Foreseeing from small pieces where a 2-RDM bound needs help: 8 electrons in 7 orbitals of aminoacetonitrile with its C2–C3 bond stretched to 2.75 Å

Aminoacetonitrile (C₂H₄N₂, SMILES NCC#N, with its heavy atoms numbered from the left), with its C2–C3 bond stretched from 1.45 to 2.75 Å. Its heavy atoms lie in the xy plane. Bond lengths in Å: N1–C2 1.46; C3–N4 1.14. We keep 8 electrons in 7 localized RHF/6-31G orbitals, and freeze the other 22. Filled in the mean field: 1 = σ(C2–C3), 2 = sp(N4), 3 = π(C3–N4), 4 = πz(C3–N4). Empty: 5 = π*(C3–N4), 6 = πz*(C3–N4), 7 = σ*(N1–C2–C3).

H = Σ h_pq E_pq + ½ Σ (pq|rs)(E_pq E_rs − δ_qr E_ps), where E_pq = a_p†a_q + b_p†b_q, and a and b annihilate up and down electrons. Our bounds are for this finite model, defined by these rounded integrals, with h_pq = h_qp, (pq|rs) = (qp|rs) = (rs|pq) and all others zero. Repulsion integrals under 4 were replaced by their mean field. All energies are in millihartree.
h11 = −2840, h22 = −3616, h33 = −3456, h44 = −3457, h55 = −3146, h66 = −3145, h77 = −1606, h12 = 91, h13 = 2, h17 = 487, h23 = 1, h27 = 130, h35 = 243, h46 = 243, h57 = 3
(11|11) = 533, (11|22) = 241, (11|33) = 357, (11|44) = 357, (11|55) = 411, (11|66) = 412, (11|77) = 331, (22|22) = 754, (22|33) = 486, (22|44) = 486, (22|55) = 487, (22|66) = 487, (22|77) = 156, (33|33) = 517, (33|44) = 476, (33|55) = 521, (33|66) = 483, (33|77) = 202, (44|44) = 518, (44|55) = 483, (44|66) = 521, (44|77) = 202, (55|55) = 554, (55|66) = 510, (55|77) = 223, (66|66) = 554, (66|77) = 223, (77|77) = 510
(13|13) = 26, (14|14) = 26, (15|15) = 48, (16|16) = 48, (17|17) = 82, (23|23) = 45, (24|24) = 45, (25|25) = 53, (26|26) = 53, (27|27) = 6, (34|34) = 21, (35|35) = 156, (36|36) = 15, (37|37) = 4, (45|45) = 15, (46|46) = 156, (47|47) = 4, (56|56) = 22, (57|57) = 8, (67|67) = 8
(11|17) = −98, (11|27) = 4, (11|35) = 108, (11|46) = 108, (22|12) = −11, (22|17) = −44, (22|27) = −47, (22|35) = −172, (22|46) = −172, (33|12) = −13, (33|17) = −80, (33|27) = −21, (33|35) = −46, (33|46) = −40, (44|12) = −13, (44|17) = −80, (44|27) = −21, (44|35) = −40, (44|46) = −46, (55|12) = −14, (55|17) = −98, (55|27) = −21, (55|35) = −17, (55|46) = −17, (66|12) = −14, (66|17) = −98, (66|27) = −21, (66|35) = −16, (66|46) = −16, (77|12) = 9, (77|17) = 68, (77|27) = 24, (77|35) = 44, (77|46) = 44
(12|17) = 6, (13|15) = 34, (13|25) = −5, (13|37) = −10, (13|57) = −14, (14|16) = 34, (14|26) = −5, (14|47) = −10, (14|67) = −14, (15|25) = −14, (15|37) = −13, (15|57) = −19, (16|26) = −14, (16|47) = −13, (16|67) = −19, (17|27) = 9, (17|35) = −33, (17|46) = −33, (23|25) = −46, (24|26) = −46, (27|35) = 15, (27|46) = 15, (34|56) = 19, (35|46) = 125, (36|45) = 15, (37|57) = 5, (47|67) = 5

We want to raise a lower bound on the energy E of the lowest singlet. In a large molecule, trying every condition would be too slow. Can small pieces of it, as in the method of increments, tell us which to add? The variational 2-RDM (two-electron reduced density matrix) lower bound, or bootstrap, is a semidefinite program. Its unknowns are the one- and two-body moments (expectation values), and it minimizes ⟨H⟩ under conditions that the true state meets. The moments that it finds, the minimizer, need not be those of any state. They can be taken real, and averaged over spin rotations and the changes of orbitals' signs that leave H unchanged. We start with the sum rules ⟨N⟩ = 8, ⟨E_pq N⟩ = 8⟨E_pq⟩ and ⟨S²⟩ = 0, and with ⟨O†O⟩ ≥ 0 for every O that removes two electrons (the P condition), adds two (Q) or moves one (G). At each step we try several further conditions, and keep the cheapest that gains at least half as much as the best.

For orbital 1, say, α1 = a1†a1, β1 = b1†b1, α1′ = 1 − α1, n1 = E11, m1 = 2 − n1, S1 is its spin, and z1, s1 and d1 project on zero, single and double occupation. A configuration lists the number of electrons in each orbital. The upper bound comes from a truncated configuration-interaction (CI) trial state, here multireference CISD (up to two electrons moved from 2222000, 2211110 or 2202200), at −15232.514. Its main configurations, with their weights rounded down, are 2222000 90.9%, 2211110 2.2%, 2202200 1.6%, 2220020 1.5%, 0222002 0.97%, 1222001 0.61%. We build several such states with the help of full CI, which is affordable here, and pick one with a small error. Full CI also guides the search, by showing how much is left to gain. Numbers are computed in floating point unless they are called proved. Proved bounds are rounded outwards. Unproved energies and gains can be off by 1 in their last digit, as we round them so that they add up. Working uses the printed numbers, an expectation value given without working uses the unrounded moments, and a 0 may be a small number rounded.

We group each empty orbital with the filled one with which it has the largest exchange integral (pq|pq), which gives {1,7}, {2}, {3,5} and {4,6}. A piece is a few of these groups, with the other orbitals frozen at their mean-field occupations. P, Q and G are exact for two electrons or two holes, so the error starts with pairs of groups. We compare them with the lowest singlet of each such piece that has two to four empty orbitals.
piece | filled orbitals | largest integral that excites both | gap
{1,3,5,7} | σ(C2–C3) and π(C3–N4) | (17|35) = −33 | 2.805
{1,4,6,7} | σ(C2–C3) and πz(C3–N4) | (17|46) = −33 | 2.805
{3,4,5,6} | π(C3–N4) and πz(C3–N4) | (35|46) = 125 | 2.651
If these errors simply added, the whole bound's would be 8.261.

Step 1. P, Q and G give −15248.692, which leaves a gap of 16.178. We show a few of the moments, rounded, in units of 10⁻³. We mostly pick ones that differ a lot from the trial state's, or that a test below depends on.
moment | meaning | trial state | minimizer
d5 | π*(C3–N4) doubly occupied | 22 | 31
d7 | σ*(N1–C2–C3) doubly occupied | 11 | 20
n7 | electrons in σ*(N1–C2–C3) | 39 | 87
m1n7 | holes in σ(C2–C3) times electrons in σ*(N1–C2–C3) | 58 | 118
n6n7 | electrons in πz*(C3–N4) times electrons in σ*(N1–C2–C3) | 7 | 67
S4·S5 | spin correlation of πz(C3–N4) and π*(C3–N4) | 5 | 9
E53E64 | electrons from π(C3–N4) to π*(C3–N4) and from πz(C3–N4) to πz*(C3–N4) | −285 | −337
Against the trial state, the minimizer changes the terms of H that move no electrons by +28.14. Among the others, it saves most on moving two electrons from π(C3–N4) and πz(C3–N4) to π*(C3–N4) and πz*(C3–N4) (−12.24), then an electron from σ(C2–C3) to σ*(N1–C2–C3) (−6.63), then a pair from σ(C2–C3) to π*(C3–N4) (−4.27).
With K = n5 + n6 + n7 electrons excited, ⟨K(K − 1)⟩/⟨K⟩ would be 1 for double excitations alone. It is 1.09 in the trial state and 2.15 in the minimizer, whose excitations come in larger bunches.

To find the numbered tests, we scan thousands of simple inequalities at the minimizer, and pick a few that it breaks, favouring short ones with a large estimated gain.

(1) The spin of πz(C3–N4) can couple to π*(C3–N4) only while that holds one electron, and S4·S5 is −¾ in a singlet and ¼ in a triplet. So S4·S5 ≤ ¼ s5.
⟨¼ s5 − S4·S5⟩ = ¼(21) − 9 = −3.75, which is impossible. The trial state gives 2.1.

(2) X = α7 + β7 − α1′ takes integer values, so X(X − 1) ≥ 0.
⟨½X(X − 1)⟩ = ⟨α1′ − α1′α7 − α1′β7 + α7β7⟩ = 36 − 34 − 26 + 20 = −4, which is impossible. The trial state gives 2.8.

Erdahl's T1 condition is ⟨O†O + OO†⟩ ≥ 0 for any sum O of products of three annihilators. The three-body terms cancel. T2 is like T1, but for products of a creator followed by two annihilators. Braces limit O to some orbitals. Doublet or quartet limits O to that spin. We can ask that a few orbitals have a positive reduced density matrix, with only the electron numbers and spins that the other orbitals can complete. Its higher moments are new unknowns, shared with any other condition on those orbitals.
A condition's cost is its number of Lagrange multipliers: one for an equation or inequality, and r(r + 1)/2 for each spin block with r rows, which makes 3724 for P, Q and G. Its gain is the rise in the bound when we add it and solve again. Its gain in its piece is defined in the same way, for the piece made of its own orbitals, with the conditions kept so far that lie there.
condition | cost | gain in its piece | gain
T1 on {1,4,6,7} | 220 | 2.645 | 2.236
T1 on {3,4,5,6} | 220 | 0.709 | 1.054
quartet T2 on {1,3,5,7} | 300 | 2.642 | 1.808
quartet T2 on {3,4,5,6} | 300 | 0.709 | 1.397
density matrix of {1,3,5,7} | 902 | 2.805 | 3.509
density matrix of {1,4,6,7} | 902 | 2.805 | 3.528
We keep T1 on {1,4,6,7}, and the gap falls to 13.942.

Step 2. The unit is now 10⁻⁴.
moment | meaning | trial state | minimizer
d5 | π*(C3–N4) doubly occupied | 219 | 288
n7 | electrons in σ*(N1–C2–C3) | 394 | 709
n5n7 | electrons in π*(C3–N4) times electrons in σ*(N1–C2–C3) | 83 | 606
E31E75 | electrons from σ(C2–C3) to π(C3–N4) and from π*(C3–N4) to σ*(N1–C2–C3) | 387 | 531
E53E64 | electrons from π(C3–N4) to π*(C3–N4) and from πz(C3–N4) to πz*(C3–N4) | −2853 | −3245
⟨K(K − 1)⟩/⟨K⟩ is 1.88, against 1.09 in the trial state.

The negative eigenvalues of the whole T1 matrix, over spin orbitals, add up to −2765 in those units, with most weight on products of the orbitals 135 (9%), 156 (6%), 157 (5%) and 256 (4%). Those of T2 add up to −16668, led by 5†35 (2%), 1†17 (2%), 7†35 (2%) and 4†15 (2%).

(3) This tests the amplitude for moving two electrons from σ(C2–C3) and π*(C3–N4) to π(C3–N4) and σ*(N1–C2–C3) with the T2 operators u = b5†a3a5, v = b6†a3a6 and w = b7†a1a5, writing (u,v) for ⟨u†v + vu†⟩.
(u,u) = ⟨α3α5β5′ + α3′α5′β5⟩ = ⟨α5 − α3′α5 + α3′β5 − α5β5⟩ = 427 − 376 + 253 − 288 = 16
(v,v) = ⟨α3α6β6′ + α3′α6′β6⟩ = ⟨α6 − α3′α6 + α3′β6 − α6β6⟩ = 420 − 69 + 132 − 277 = 206
(w,w) = ⟨α1α5β7′ + α1′α5′β7⟩ = ⟨α5 − α1′α5 + α1′β7 − α5β7⟩ = 427 − 148 + 213 − 173 = 319
(u,v) = ⟨−a5†b6†b5a6⟩ = −70
(u,w) = ⟨−a3†b7†b5a1⟩ = −126
(v,w) = 0
For O = 3u + v + w, (O,O) = 9(16) + 206 + 319 + 6(−70) + 6(−126) + 2(0) = −507, which is impossible. The trial state gives 133.

(4) W = 3 S3·S5 − 5 S4·S5 vanishes unless π*(C3–N4) has an unpaired electron. If only orbital 3 has one too, W ≥ −9/4, and if only 4 has, W ≥ −5/4. If both have, W is −½ in the quartet and −3 or 4 in the doublets. So W ≥ −3 s5.
⟨3 s5 + 3 S3·S5 − 5 S4·S5⟩ = 3(279) + 3(−184) − 5(94) = −185, which is impossible. The trial state gives 146.

T2′ extends T2 by letting each of its two squares add its own single annihilators, on any of the same orbitals, to O.
condition | cost | gain in its piece | gain
T1 on {1,3,5,7} | 220 | 2.642 | 2.190
T1 on {3,4,5,6} | 220 | 0.709 | 0.243
T1 on {2,3,4,5,6} | 875 | 0.730 | 0.730
density matrix of {1,3,5,7} | 902 | 2.805 | 3.167
density matrix of {1,4,6,7} | 902 | 0.161 | 1.292
quartet T2 on {2,3,4,5,6} | 1275 | 0.855 | 0.728
T2′ on {1,4,6,7} | 2928 | 0.161 | 0.747
T2′ on {3,4,5,6} | 2928 | 1.845 | 1.289
We keep T1 on {1,3,5,7}, and the gap falls to 11.752.

Step 3.
moment | meaning | trial state | minimizer
m2 | holes in sp(N4) | 80 | 214
n7 | electrons in σ*(N1–C2–C3) | 394 | 598
z2 | sp(N4) empty | 25 | 77
E72n7 | an electron from sp(N4) to σ*(N1–C2–C3), times electrons in σ*(N1–C2–C3) | −21 | −97
E63E54 | electrons from π(C3–N4) to πz*(C3–N4) and from πz(C3–N4) to π*(C3–N4) | 529 | 173
⟨K(K − 1)⟩/⟨K⟩ is 1.56, against 1.09 in the trial state.

(5) This tests the amplitude for moving an electron from sp(N4) to σ*(N1–C2–C3) with the T2 operators u = b2†a2a7, v = b2†a1a2 and w = b7†a2a7.
(u,u) = ⟨α2β2′α7 + α2′β2α7′⟩ = ⟨α2′ − α2′β2′ − α2′α7 + β2′α7⟩ = 107 − 77 − 83 + 54 = 1
(v,v) = ⟨α1α2β2′ + α1′α2′β2⟩ = ⟨β2′ + α1′α2′ − α1′β2′ − α2′β2′⟩ = 107 + 23 − 40 − 77 = 13
(w,w) = ⟨α2α7β7′ + α2′α7′β7⟩ = ⟨α7 − α2′α7 + α2′β7 − α7β7⟩ = 299 − 83 + 54 − 166 = 104
(u,v) = ⟨a7†a1α2′ − a7†a1β2′⟩ = 10 − (−10) = 20
(u,w) = ⟨b7†b2α2′ − b7†b2α7⟩ = −3 − (−48) = 45
(v,w) = ⟨a7†b2†b7a1⟩ = 28
For O = 3u − v − w, (O,O) = 9(1) + 13 + 104 − 6(20) − 6(45) + 2(28) = −208, which is impossible. The trial state gives 74.

From here on, if no candidate gains much, we also try T2′ on one or two pieces of three groups, which we pick by an estimate on the whole molecule.
condition | cost | gain in its piece | gain
density matrix of {1,3,5,7} | 902 | 0.164 | 0.977
density matrix of {1,4,6,7} | 902 | 0.161 | 0.986
quartet T2 on {1,2,4,6,7} | 1275 | 1.423 | 1.238
T2′ on {1,3,5,7} | 2928 | 0.163 | 0.465
T2′ on {3,4,5,6} | 2928 | 1.845 | 0.770
quartet T2 on {1,3,4,5,6,7} | 4095 | 1.746 | 2.847
We keep quartet T2 on {1,3,4,5,6,7}, and the gap falls to 8.905.

Step 4.
moment | meaning | trial state | minimizer
n7 | electrons in σ*(N1–C2–C3) | 394 | 587
m2n7 | holes in sp(N4) times electrons in σ*(N1–C2–C3) | 29 | 238
n6n7 | electrons in πz*(C3–N4) times electrons in σ*(N1–C2–C3) | 66 | 290
E64² | a pair from πz(C3–N4) to πz*(C3–N4) | −2526 | −2800
E53E64 | electrons from π(C3–N4) to π*(C3–N4) and from πz(C3–N4) to πz*(C3–N4) | −2853 | −3009
Against the trial state, the minimizer changes the terms of H that move no electrons by +18.34. Among the others, it saves most on moving a pair from πz(C3–N4) to πz*(C3–N4) (−4.27), then two electrons from π(C3–N4) and πz(C3–N4) to π*(C3–N4) and πz*(C3–N4) (−3.62), then an electron from σ(C2–C3) to σ*(N1–C2–C3) (−2.95).
⟨K(K − 1)⟩/⟨K⟩ is 1.41, against 1.09 in the trial state.

The negative eigenvalues of T1 add up to −886, led by 256 (19%), 277 (6%), 156 (4%) and 177 (4%). Those of T2 add up to −5050, led by 1†27 (4%), 3†26 (3%), 4†25 (3%) and 2†34 (3%).

condition | cost | gain in its piece | gain
T1 on {1,2,4,6,7} | 875 | 1.250 | 0.759
density matrix of {1,4,6,7} | 902 | 0.161 | 0.428
quartet T2 on {1,2,4,6,7} | 1275 | 1.423 | 0.649
T2′ on {3,4,5,6} | 2928 | 1.845 | 0.150
T2′ on {2,3,4,5,6} | 10455 | 2.146 | 0.181
T2′ on {1,3,4,5,6,7} | 30201 | 2.767 | 3.605
We keep T2′ on {1,3,4,5,6,7}, and the gap falls to 5.300.

Step 5.
moment | meaning | trial state | minimizer
m1 | holes in σ(C2–C3) | 421 | 549
n7 | electrons in σ*(N1–C2–C3) | 394 | 556
z2 | sp(N4) empty | 25 | 45
S2·S7 | spin correlation of sp(N4) and σ*(N1–C2–C3) | −13 | −22
E71 | an electron from σ(C2–C3) to σ*(N1–C2–C3) | 1000 | 1153

(6) This tests the amplitude for moving an electron from σ(C2–C3) to sp(N4) with the T2 operators u = b2†a2a7, v = b1†a2a7 and w = b2†a1a7.
(u,u) = ⟨α2β2′α7 + α2′β2α7′⟩ = ⟨α2′ − α2′β2′ − α2′α7 + β2′α7⟩ = 5
(v,v) = ⟨β1′α2α7 + β1α2′α7′⟩ = ⟨α2′ − β1′α2′ + β1′α7 − α2′α7⟩ = 162
(w,w) = ⟨α1β2′α7 + α1′β2α7′⟩ = ⟨α1′ − α1′β2′ − α1′α7 + β2′α7⟩ = 56
(u,v) = ⟨b2†b1α2′ − b2†b1α7⟩ = 41
(u,w) = ⟨−a2†a1 + a2†a1β2′ + a2†a1α7⟩ = −4
(v,w) = ⟨−a2†b2†b1a1⟩ = −34
For O = 8u − 2v − w, (O,O) = 64(5) + 4(162) + 56 − 32(41) − 16(−4) + 4(−34) = −360, which is impossible. The trial state gives 255.

condition | cost | gain in its piece | gain
T1 on {1,2,4,6,7} | 875 | 1.250 | 0.190
density matrix of {1,4,6,7} | 902 | 0.161 | 0.001
density matrix of {3,4,5,6} | 902 | 2.651 | 0.034
T2′ on {1,3,5,7} | 2928 | 0.163 | 0.000
T2′ on {1,2,3,5,7} | 10455 | 1.765 | 0.634
T2′ on {2,3,4,5,6} | 10455 | 2.146 | 0.000
The last addition has cut the gain of the density matrix of {1,4,6,7} from 0.428 to 0.001. We keep T2′ on {1,2,3,5,7}, and the gap falls to 4.666.

In one more step we solve with 7 conditions, but the one that we would keep narrows the gap by only 5%. We stop without it.

At three of the five steps, a condition with the largest gain in its piece also gained most in the whole. But at one of those steps it shared that largest gain with one that did worse in the whole. These five additions cost 45191. Leaving out each addition in turn would lose 0.000, 0.000, 0.000, 2.815 and 0.634. So quartet T2 on {1,3,4,5,6,7}, for one, could now be dropped. For comparison, P, Q and G would leave 6.762 with all of T1 at a cost of 6958, or 2.815 with all of T2′ at a cost of 74781.

For the conditions that we kept, the Lagrange multipliers write H as a constant plus terms with nonnegative expectation values (a sum-of-squares certificate, too long to print). Rounding them and the trial state, checking in exact arithmetic and rounding the result outwards proves −15237.180 ≤ E ≤ −15232.514.
Evaluating the certificate in the trial state shows where the remaining gap is, rounded so as to add up: 0.512 in P, 0.347 in Q, 1.368 in G, 2.013 in T2′ on {1,3,4,5,6,7} and 0.426 in T2′ on {1,2,3,5,7}. The other conditions have under 0.001 each. Full CI gives −15234.265, so 1.751 of the gap is the trial state's own error.